Two-electron density-matrix bounds for CN₂O₃ (SMILES O=C=N[N+](=O)[O-]), (8e, 6o)

The model geometry is planar Cs, with these bond lengths in Å: C–O1 1.14; C–N1 1.20; N1–N2 1.38; N2–O2 1.18; N2–O3 1.19. Angles: O1–C–N1 180°, C–N1–N2 150°, O2–N2–N1 116°, O3–N2–N1 115°. Dihedral: C–N1–N2–O2 180°. H is the Coulomb Hamiltonian of 8 electrons in the 6 natural orbitals of a ¹A′ CASSCF/cc-pVDZ solution, with 18 inner orbitals (18 a′) kept full. This finite model is defined by its integrals in double precision, and its lower bounds say nothing about the continuum.

Orbitals (Cs labels; main atomic weights):
1 (a″): π(C–N1); N1 2p 60%, C 2p 30%
2 (a″): π(N–O); N2 2p 52%, O3 2p 23%
3 (a″): mixed π; O1 2p 75%, N1 2p 14%
4 (a″): nonbonding π; O2 2p 51%, O3 2p 48%
5 (a″): π*(N–O); N2 2p 40%, O2 2p 28%, O3 2p 26%
6 (a″): π*(C–O1, C–N1); C 2p 53%, N1 2p 20%

The determinant Φ with occupations |222200⟩ lies at −371.1927 hartree. E is H's lowest singlet eigenvalue, in millihartree (mEh) from there, and −E will be called the correlation energy. How closely does each positivity condition bound E, and what does it forbid?

Energy bounds are rounded outwards (lower ones down, upper ones up). The gaps and percentages that follow come from the printed numbers, and are rounded down where marked ≥.

⟨H⟩ is linear in the one- and two-electron density matrices (the moments), so its minimum under conditions that every state obeys is a lower bound, here certified in interval arithmetic. The minimizing moments are called the optimum. With annihilators a, occupations n = a†a and their total N, ⟨B†B⟩ ≥ 0 for any linear combination B of monomials aa (D), a†a† (Q) or a†a (G). For aaa (T1) or a†aa (T2), the three-electron terms cancel in ⟨B†B + BB†⟩ ≥ 0. The moments are spin-invariant, and obey the sum rules ⟨X(N − 8)⟩ = ⟨XS_z⟩ = 0 for X = 1 or a†a. So the 8 electrons form 10 singlet and 18 triplet pairs, and the 4 holes 3 and 3. The 372 distinct moments fill blocks of these sizes.
operators | A′ | A″
D, Q, spin 0 | 21 | 0
D, Q, spin 1 | 15 | 0
G, spin 0 | 36 | 0
G, spin 1 | 36 | 0
T1, spin 1/2 | 0 | 70
T1, spin 3/2 | 0 | 20
T2, spin 1/2 | 0 | 216
T2, spin 3/2 | 0 | 90

H couples Φ by V = 175 mEh to a function with occupations |222020⟩ that lies Δ = 683 above it, so those two alone reach about Δ/2 − √(V² + Δ²/4) = −42. Full CI (105 ¹A′ functions) gives a state Ψ with the leading weights |222200⟩ 0.930, |222020⟩ 0.047, |220202⟩ 0.011, |202220⟩ 0.0054, |022202⟩ 0.0020, |220211⟩ 0.0014 and occupations 1.995, 1.987, 1.972, 1.904, 0.110, 0.032. Ψ proves E ≤ −72.1669 and is numerically exact, so a lower bound's gap to that is its own slack. Among cheaper upper bounds, CISD (45 functions) gives −70.18 and CISDT (85 functions) gives −70.42.

In the ladder, Pauli caps each spin orbital at one electron. An eigenvalue is the least value of a condition's mean square over B with coefficients of norm 1, and the last column has those below −10⁻⁵ of the next two conditions, at each optimum.
conditions | E ≥ | gap | gap over −E | seconds | eigenvalues
D | −4478 | 4405.8331 | 6105% | 0.1 | Q −3.0, G −12
D+Pauli | −3072 | 2999.8331 | 4157% | 0.2 | Q −1.0, G −6.0
DQ | −90.00 | 17.8331 | 25% | 0.1 | G −0.080, T1 −0.036
DG | −101.4 | 29.2331 | 41% | 0.2 | Q −0.089, T1 −0.075
DQG | −73.480 | 1.3131 | 1.8% | 0.3 | T1 −0.0033, T2 −0.0046
DQG+T1 | −72.816 | 0.6491 | 0.90% | 0.6 | T2 −0.0018
DQG+T2 | −72.1733 | 0.0064 | 0.0089% | 3.2 | –
DQG+T1+T2 | −72.1733 | 0.0064 | 0.0089% | 2.6 | –

D alone lets orbital 2 [π(N–O)] hold 3.62 electrons, and Pauli closes 32% of the D gap.

The D+Pauli optimum violates Q, for example on orbital 4 [nonbonding π]. For B = a†₄↑a†₄↓, B†B = (1−n₄↑)(1−n₄↓) = 1 − n₄↑ − n₄↓ + n₄↑n₄↓ has the mean 0.048 in Ψ, but −0.982 in that optimum. In all, Q closes 99.4% of the D+Pauli gap. Imposing this inequality alone gives E ≥ −2936, or 4.6% of the gain from Q.

The DQ optimum violates G, for example on orbital 6 [π*(C–O1, C–N1)]. For B = a†₆↑a₆↓, B†B = (1−n₆↑)n₆↓ = n₆↓ − n₆↑n₆↓ has the mean 0.001 in Ψ, but −0.012 in that optimum. In all, G closes 93% of the DQ gap. Imposing this inequality alone gives E ≥ −87.47, or 15% of the gain from G.

The DG optimum violates Q, for example on orbitals 4 [nonbonding π] and 5 [π*(N–O)]. Take B₁ = a†₅↑a†₅↓ and B₂ = a†₄↑a†₄↓.
rounded mean of | Ψ | DG
B₁†B₁ = (1−n₅↑)(1−n₅↓) = 1 − n₅↑ − n₅↓ + n₅↑n₅↓ | 0.944 | 0.901
B₂†B₂ = (1−n₄↑)(1−n₄↓) = 1 − n₄↑ − n₄↓ + n₄↑n₄↓ | 0.048 | 0.025
B₁†B₂ = a₅↓a₅↑a†₄↑a†₄↓ = a†₄↑a†₄↓a₅↓a₅↑ | −0.212 | −0.224
In the last column the cross term's size exceeds the Cauchy–Schwarz limit √(0.901×0.025) = 0.150. For B = B₁ + 3B₂, ⟨B†B⟩ = 0.901 + 9×0.025 − 6×0.224 = −0.218, against 0.104 in Ψ. In all, Q closes 96% of the DG gap. Imposing this 2×2 block alone gives E ≥ −98.3, or 11% of the gain from Q. All of Q on these 2 orbitals gives E ≥ −98.3, or 11% of that gain.

The DQG optimum violates T1, for example on orbitals 1 [π(C–N1)], 3 [mixed π], 5 [π*(N–O)] and 6 [π*(C–O1, C–N1)]. Take B₁ = a₃↓a₃↑a₁↑, B₂ = a₆↓a₆↑a₁↑ and B₃ = a₆↓a₅↑a₁↑ (braces are anticommutators).
rounded mean of | Ψ | DQG
{B₁†, B₁} = n₁↑n₃↑n₃↓ + (1−n₁↑)(1−n₃↑)(1−n₃↓) = 1 − n₁↑ − n₃↑ − n₃↓ + n₁↑n₃↑ + n₁↑n₃↓ + n₃↑n₃↓ | 0.98315 | 0.98305
{B₂†, B₂} = n₁↑n₆↑n₆↓ + (1−n₁↑)(1−n₆↑)(1−n₆↓) | 0.01252 | 0.01221
{B₃†, B₃} = n₁↑n₅↑n₆↓ + (1−n₁↑)(1−n₅↑)(1−n₆↓) | 0.00175 | 0.00344
{B₁†, B₂} = [n₁↑ + (1−n₁↑)]a†₃↑a†₃↓a₆↓a₆↑ = a†₃↑a†₃↓a₆↓a₆↑ | −0.10888 | −0.10952
{B₁†, B₃} = [n₁↑ + (1−n₁↑)]a†₃↑a†₃↓a₆↓a₅↑ = a†₃↑a†₃↓a₆↓a₅↑ | 0.02541 | 0.02605
{B₂†, B₃} = [n₁↑n₆↓ − (1−n₁↑)(1−n₆↓)]a†₆↑a₅↑ = −(1 − n₁↑ − n₆↓)a†₆↑a₅↑ | −0.00264 | −0.00198
For B = B₁ + 8B₂ − 2B₃, the last column gives ⟨B†B + BB†⟩ = 0.98305 + 64×0.01221 + 4×0.00344 − 16×0.10952 − 4×0.02605 + 32×0.00198 = −0.01491, against 0.03219 in Ψ. In all, T1 closes 51% of the DQG gap. Imposing this 3×3 block alone gives E ≥ −73.466, or 2.1% of the gain from T1. All of T1 on these 4 orbitals gives E ≥ −73.289, or 29% of that gain.

The DQG optimum violates T2, for example on orbitals 1 [π(C–N1)], 4 [nonbonding π] and 5 [π*(N–O)]. Take B₁ = a†₅↓a₄↑a₁↑ and B₂ = a†₄↓a₅↑a₁↑.
rounded mean of | Ψ | DQG
{B₁†, B₁} = n₁↑n₄↑(1−n₅↓) + (1−n₁↑)(1−n₄↑)n₅↓ = n₅↓ + n₁↑n₄↑ − n₁↑n₅↓ − n₄↑n₅↓ | 0.9428 | 0.9440
{B₂†, B₂} = n₁↑(1−n₄↓)n₅↑ + (1−n₁↑)n₄↓(1−n₅↑) | 0.0498 | 0.0465
{B₁†, B₂} = −[n₁↑ + (1−n₁↑)]a†₄↑a†₄↓a₅↓a₅↑ = −a†₄↑a†₄↓a₅↓a₅↑ | 0.2118 | 0.2114
In the last column the cross term's size exceeds the Cauchy–Schwarz limit √(0.9440×0.0465) = 0.2095. For B = 2B₁ − 9B₂, ⟨B†B + BB†⟩ = 4×0.9440 + 81×0.0465 − 36×0.2114 = −0.0679, against 0.1802 in Ψ. In all, T2 closes 99.5% of the DQG gap. Imposing this 2×2 block alone gives E ≥ −73.467, or 1.0% of the gain from T2. All of T2 on these 3 orbitals gives E ≥ −73.435, or 3.4% of that gain.

The DQG+T1 optimum violates T2, for example on orbitals 2 [π(N–O)], 3 [mixed π] and 4 [nonbonding π]. Take B₁ = a†₄↓a₃↑a₂↑, B₂ = a†₂↓a₄↑a₃↑ and B₃ = a†₃↓a₄↑a₃↑.
rounded mean of | Ψ | DQG+T1
{B₁†, B₁} = n₂↑n₃↑(1−n₄↓) + (1−n₂↑)(1−n₃↑)n₄↓ = n₄↓ + n₂↑n₃↑ − n₂↑n₄↓ − n₃↑n₄↓ | 0.04742 | 0.04886
{B₂†, B₂} = (1−n₂↓)n₃↑n₄↑ + n₂↓(1−n₃↑)(1−n₄↑) | 0.00671 | 0.00551
{B₃†, B₃} = n₃↑(1−n₃↓)n₄↑ + (1−n₃↑)n₃↓(1−n₄↑) | 0.00034 | 0.00032
{B₁†, B₂} = [n₃↑ + (1−n₃↑)]a†₂↑a†₂↓a₄↓a₄↑ = a†₂↑a†₂↓a₄↓a₄↑ | 0.01630 | 0.01646
{B₁†, B₃} = [n₃↑ + (1−n₃↑)]a†₂↑a†₃↓a₄↓a₄↑ = a†₂↑a†₃↓a₄↓a₄↑ | 0.00167 | 0.00180
{B₂†, B₃} = −[n₃↑n₄↑ − (1−n₃↑)(1−n₄↑)]a†₃↓a₂↓ = (1 − n₃↑ − n₄↑)a†₃↓a₂↓ | 0.00053 | 0.00013
For B = B₁ − 3B₂ − 2B₃, the last column gives ⟨B†B + BB†⟩ = 0.04886 + 9×0.00551 + 4×0.00032 − 6×0.01646 − 4×0.00180 + 12×0.00013 = −0.00467, against 0.01105 in Ψ. In all, T2 closes 99.0% of the DQG+T1 gap. Imposing this 3×3 block alone gives E ≥ −72.808, or 1.2% of the gain from T2. All of T2 on these 3 orbitals gives E ≥ −72.803, or 2.0% of that gain.

The optima's moments, here and above, are uncertified. In this selection, n with no arrow counts both spins.
rounded mean of | Ψ | DQG+T1+T2 | DQG+T1 | DQG | DQ
n₁ | 1.995 | 1.995 | 1.994 | 1.992 | 1.989
n₂ | 1.987 | 1.987 | 1.987 | 1.987 | 1.977
n₃ | 1.972 | 1.972 | 1.972 | 1.971 | 1.967
n₄ | 1.904 | 1.904 | 1.904 | 1.904 | 1.920
n₅ | 0.110 | 0.110 | 0.111 | 0.112 | 0.109
n₆ | 0.032 | 0.032 | 0.033 | 0.033 | 0.038
a†₅↑a†₅↓a₄↓a₄↑ | −0.212 | −0.212 | −0.212 | −0.211 | −0.214
a†₆↑a†₆↓a₃↓a₃↑ | −0.109 | −0.109 | −0.109 | −0.110 | −0.145
a†₅↑a†₅↓a₂↓a₂↑ | −0.072 | −0.072 | −0.072 | −0.072 | −0.110

So −72.1733 ≤ E ≤ −72.1669. CISD provably holds at least 70.18/73.480 ≥ 95.5% of the correlation energy by DQG, and 70.18/72.1733 ≥ 97.2% by DQG+T1+T2.